One biased qubit and one mode with rotating-wave coupling

With Pauli matrices X, Y, Z and an untruncated oscillator a, in units of a's quantum,
H = 0.1X + 0.5Z + a†a + [(0.6X − 0.6iY)a† + h.c.].
Bound the ground energy E from below, by sums of squares and by constraints on the ground state's moments.

Bounds are rounded outwards (lower ones down, upper ones up). Gaps and percentages come from the printed numbers.

H is real. A Ritz state with up to 3 quanta gives E ≤ −0.72746452, which is S ≈ 0.218 below the uncoupled level at −0.5099. Dropping the square A†A with A = 0.6X − 0.6iY + a leaves −0.72 + 0.1X − 0.22Z, so E ≥ −0.9617, a gap of 1.1 S.

Any other squares A†A may be dropped too, if what remains acts on the qubit alone. Letting A combine a, a† and qubit operators of the same symmetry gives −0.8152, closing 63% of that gap. Further terms in A, the best pair first, with the runners-up in brackets:
Za and Za†: −0.72795, 99.8% closed (in their place, the pair with Xa would reach about −0.80433 and that with iYa −0.81517).

Rounded, such a certificate is H = R + Σ Qᵢⱼvᵢ†vⱼ, with Q positive semidefinite and given by its lower triangle:
v = (1, X, iY, Z, a, a†, Za, Za†),
Q = [0.015; 0.025, 0.303; 0.025, −0.187, 0.303; 0.014, 0.025, 0.025, 0.015; −0.023, 0.247, −0.247, −0.023, 0.45; 0.023, 0.053, 0.053, 0.023, 0, 0.05; −0.023, −0.247, 0.247, −0.023, −0.049, 0, 0.45; 0.023, 0.053, 0.053, 0.023, 0, 0.049, 0, 0.05].
Expanding reproduces H's terms with oscillators, here up to adjoints:
Xa: 0.247 + 0.053 + 0.247 + 0.053 = 0.6
iYa: 0.247 + 0.053 + 0.247 + 0.053 = 0.6
a†a: 0.45 + 0.05 + 0.45 + 0.05 = 1
a: −0.023 + 0.023 − 0.023 + 0.023 = 0
Za: −0.023 + 0.023 − 0.023 + 0.023 = 0
Za†a: −2·0.049 + 2·0.049 = 0
What remains is R = −0.736, so E ≥ −0.736. This short version closes 96% of the first gap.

Allowing every A that is linear in the oscillator is the same as minimizing ⟨H⟩ over moments of degree 2 with all ⟨A†A⟩ ≥ 0, and gives −0.72746510. An eigenstate also has ⟨[H, O]⟩ = 0.
A ground state has ⟨O†[H, O]⟩ ≥ 0 as well, since O cannot lower its energy. One case limits the fourth moment:
O = a²: ⟨1.2Xa†²a − 1.2iYa†²a + 2a†²a²⟩ ≤ 0.

In the table O runs over the products whose commutator fits the degree, and ⟨Oᵢ†[H, Oⱼ]⟩ is a positive matrix.
constraints | moments | lower bound | gap/S | time
degree 2: squares | 13 | −0.72746510 | 2.7e-6 | 10 ms
and [H, O] | 13 | −0.72746499 | 2.2e-6 | 10 ms
and O†[H, O] | 13 | −0.72746499 | 2.2e-6 | 20 ms
degree 4: squares alone | 32 | −0.72746510 | 2.7e-6 | 20 ms
and O†[H, O] for O = a² | 32 | −0.72746453 | 4.6e-8 | 20 ms
and [H, O] | 32 | −0.72746453 | 4.6e-8 | 20 ms
and O†[H, O] | 32 | −0.72746453 | 4.6e-8 | 30 ms
Squares of degree 4 alone gain nothing, as their quartic terms cannot cancel. The solver's residuals are bounded with the ground state's ‖aᵏψ‖ ≤ 1.2ᵏ, which follows from taking those powers for O. Maximizing ⟨H⟩ under the last row's constraints gives E ≤ −0.7274644 with no trial state.

With ⟨H⟩ held below the Ritz bound, the sixth row encloses these moments of the equal mixture of ground states:
moment | first row's optimum (uncertified) | proved
⟨X⟩ | −0.499 | [−0.4987, −0.4985]
⟨Z⟩ | −0.074 | [−0.0739, −0.0738]
⟨Xa⟩ | −0.481 | [−0.4813, −0.4812]
⟨iYa⟩ | −0.433 | [−0.4332, −0.4331]
⟨a²⟩ | 0.029 | [0.0288, 0.0289]
⟨a†a⟩ | 0.457 | [0.4565, 0.4566]